Symmetry sectors of hard-core bosons on a triangle with a tail

The bonds ⟨ij⟩ are 1–2, 1–3, 2–3, 3–4. N bosons, at most one to a site, have H = Σ [V nᵢnⱼ + t(bᵢ†bⱼ + bⱼ†bᵢ)]. Enclose the lowest eigenvalue E₀, and find its symmetry, for
  (a) N = 2; t = 1; V = 8
  (b) N = 2; t = 1; V = 1
  (c) N = 2; t = 1 on 1–2, 3–4 and 2 elsewhere; V = 2
  (d) N = 2; t = 3 on 3–4 and 1 elsewhere; V = 4

Bounds are rounded outwards (lower ones down, upper ones up), and the distance from E₀ to the levels of any other sector is rounded down.

(a) Split the 6 states by their sign under the site swap (1 2). In a sector, the amplitudes of a few configurations fix the rest, and each row below gives Hψ at one of them.

Sector (+), on 1100, 1010, 1001, 0011: [[8, 2, 0, 0], [1, 9, 1, 0], [0, 1, 1, 1], [0, 0, 2, 8]]. Each diagonal entry, less the sizes of the rest of its row, gives the start of a Gershgorin disc: 6, 7, −1, 6. So no level is below −1.

Sector (−), on 1010, 1001: [[7, 1], [1, −1]]. Its characteristic polynomial is x² − 6x − 8. The lowest root is 3 − √17 ≈ −1.1231.

So E₀ = 3 − √17 ≈ −1.1231, in sector (−). Every level of the other sector is at least 0.12 higher. A bound from the fully symmetric sector alone would have been false.

(b) Split the 6 states by their sign under the site swap (1 2).

Sector (+), on 1100, 1010, 1001, 0011: [[1, 2, 0, 0], [1, 2, 1, 0], [0, 1, 1, 1], [0, 0, 2, 1]]. Gershgorin's discs start at −1, 0, −1, −1. So no level is below −1.

Sector (−), on 1010, 1001: [[0, 1], [1, −1]]. Its polynomial is x² + x − 1. The lowest root is −1/2 − √5/2 ≈ −1.6180.

So E₀ = −1/2 − √5/2 ≈ −1.6180, in sector (−). Every level of the other sector is at least 0.61 higher. A bound from the fully symmetric sector alone would have been false.

(c) Split the 6 states by their sign under the site swap (1 2).

Sector (+), on 1100, 1010, 1001, 0011: [[2, 4, 0, 0], [2, 3, 1, 0], [0, 1, 1, 2], [0, 0, 4, 2]]. Its polynomial is x⁴ − 8x³ + 6x² + 40x + 8. At x = −1.63 − u, it is u⁴ + 14.52u³ + 61.0614u² + 60.64…u + 0.446…, which has no zero for u ≥ 0, and at x = −1.62 it has the other sign, about −0.15. So the lowest root lies between −1.63 and −1.62.

Sector (−), on 1010, 1001: [[1, 1], [1, −1]]. Its polynomial is x² − 2. The lowest root is −√2 ≈ −1.4142.

So −1.63 ≤ E₀ ≤ −1.62, in sector (+). Every level of the other sector is at least 0.20 higher.

(d) Split the 6 states by their sign under the site swap (1 2).

Sector (+), on 1100, 1010, 1001, 0011: [[4, 2, 0, 0], [1, 5, 3, 0], [0, 3, 1, 1], [0, 0, 2, 4]]. Its polynomial is x⁴ − 14x³ + 56x² − 36x − 108. At x = −1.1 − u, it is u⁴ + 18.4u³ + 109.46u² + 215.344u + 19.4581, and at x = −1 it is −1. So the lowest root lies between −1.1 and −1.

Sector (−), on 1010, 1001: [[3, 3], [3, −1]]. Its polynomial is x² − 2x − 12. The lowest root is 1 − √13 ≈ −2.6056.

So E₀ = 1 − √13 ≈ −2.6056, in sector (−). Every level of the other sector is at least 1.50 higher. A bound from the fully symmetric sector alone would have been false.